Sums of squares for a spin-½ chain with YIY, XZ and X terms

Each site n ∈ ℤ has a spin ½, with Pauli matrices Xₙ, Yₙ, Zₙ, and

H = Σₙ [YₙYₙ₊₂ − 1.5 XₙZₙ₊₁ − 0.5 Xₙ].

Bound the ground-state energy per site, e, by writing H as a constant plus squares.

Bounds are rounded outwards (lower ones down, upper ones up), but values after ≈ are rounded to the nearest. Gaps come from the printed numbers.

Term by term, e ≥ −3. Anticommuting terms do better: (Y₁Y₃ − 1.5X₂Z₃ − 0.5X₃)² = 3.5, so e ≥ −√3.5 ≥ −1.871.

A square A†A has a nonnegative mean, and a Pauli string's lies in [−1, 1]. Write ≃ for equality once summed over translates.
A = 8 − 3X₂ − Z₂ − 4X₁Z₂ − 3X₂Z₃ + 5Y₂Y₄ has A†A = 124 + 8X₁ − 48X₂ − 16Z₂ + 18Z₃ − 64X₁Z₂ − 48X₂Z₃ + 80Y₂Y₄ ≃ 124 − 40X₁ + 2Z₁ − 112X₁Z₂ + 80Y₁Y₃.
The summand of H is then ≃ 0.0125 A†A − 1.55 − 0.025 Z₁ − 0.1 X₁Z₂, so e ≥ −1.55 − 0.025 − 0.1 = −1.675.

A better choice:
B = X₁Y₃ + 4iY₁Y₃ − 2Z₁Y₃ − 3iY₃Y₅ has B†B = 30 − 16X₁ − 8Z₁ − 24Y₁Y₅.
C = 10 − 3X₃ − Z₃ − 5X₂Z₃ − 4X₃Z₄ + 3Y₁Y₃ + 3Y₃Y₅ has C†C = 169 + 10X₂ − 60X₃ − 20Z₃ + 24Z₄ − 100X₂Z₃ − 80X₃Z₄ + 60Y₁Y₃ + 60Y₃Y₅ + 18Y₁Y₅ ≃ 169 − 50X₁ + 4Z₁ − 180X₁Z₂ + 120Y₁Y₃ + 18Y₁Y₅.
The summand of H is then ≃ (1/192) B†B + (1/120) C†C − 751/480 + (1/120) Z₁ − (1/40) Y₁Y₅, so e ≥ −751/480 − 1/120 − 1/40 = −767/480 ≈ −1.5979.

Matrix-product states of bond dimension χ give e ≤ −1.342 (χ = 2), −1.404 (χ = 4), −1.409 (χ = 8) and −1.410 (χ = 16 to 32). From its unrounded means, the best has ⟨B†B⟩ = 12.6 and ⟨C†C⟩ = 10.7. With their weights these contribute 0.066 + 0.089 = 0.155 to its excess of about 0.188 over −767/480, and the leftover strings the rest. The best product state found has −1.143, which puts the correlation energy at about 0.267. Gaps to −1.410 below are fractions of that.

A semidefinite program finds the best squares built from all strings, of limited length, in a window of sites, with leftover terms of H bounded by their size:

most factors | most sites spanned | window | strings | e ≥ | gap | time
1 | 1 | 4 | 13 | −2.50001 | 408% | 0.02 s
1 | 1 | 12 | 37 | −2.50001 | 408% | 0.03 s
2 | 2 | 4 | 40 | −1.582 | 64% | 0.04 s
2 | 2 | 10 | 112 | −1.481 | 27% | 0.4 s
2 | 3 | 6 | 100 | −1.478 | 25% | 0.2 s
3 | 3 | 4 | 112 | −1.582 | 64% | 0.2 s
3 | 3 | 6 | 208 | −1.452 | 16% | 3 s
2 | 3 | 10 | 184 | −1.458 | 18% | 3 s

So −1.452 ≤ e ≤ −1.410. The lower bound comes from the row (3, 3, 6), by a separate certificate that is not printed. The row (2, 3, 6) falls from −1.478 to −1.492 when the squares may not use Zₙ anywhere, −1.490 without Xₙ, −1.489 without Yₙ, −1.485 without XₙYₙ₊₁, −1.485 without YₙZₙ₊₂, −1.484 without YₙZₙ₊₁, −1.481 without YₙYₙ₊₁ and −1.480 without the identity. Other strings, which it uses no more than these, were not tested.

uncertified mean | best row's optimum | trial state
YₙYₙ₊₂ | −0.495 | −0.358
XₙZₙ₊₁ | 0.475 | 0.510
Xₙ | 0.489 | 0.574
Zₙ | 0.389 | 0.467
YₙYₙ₊₄ | 0.475 | 0.185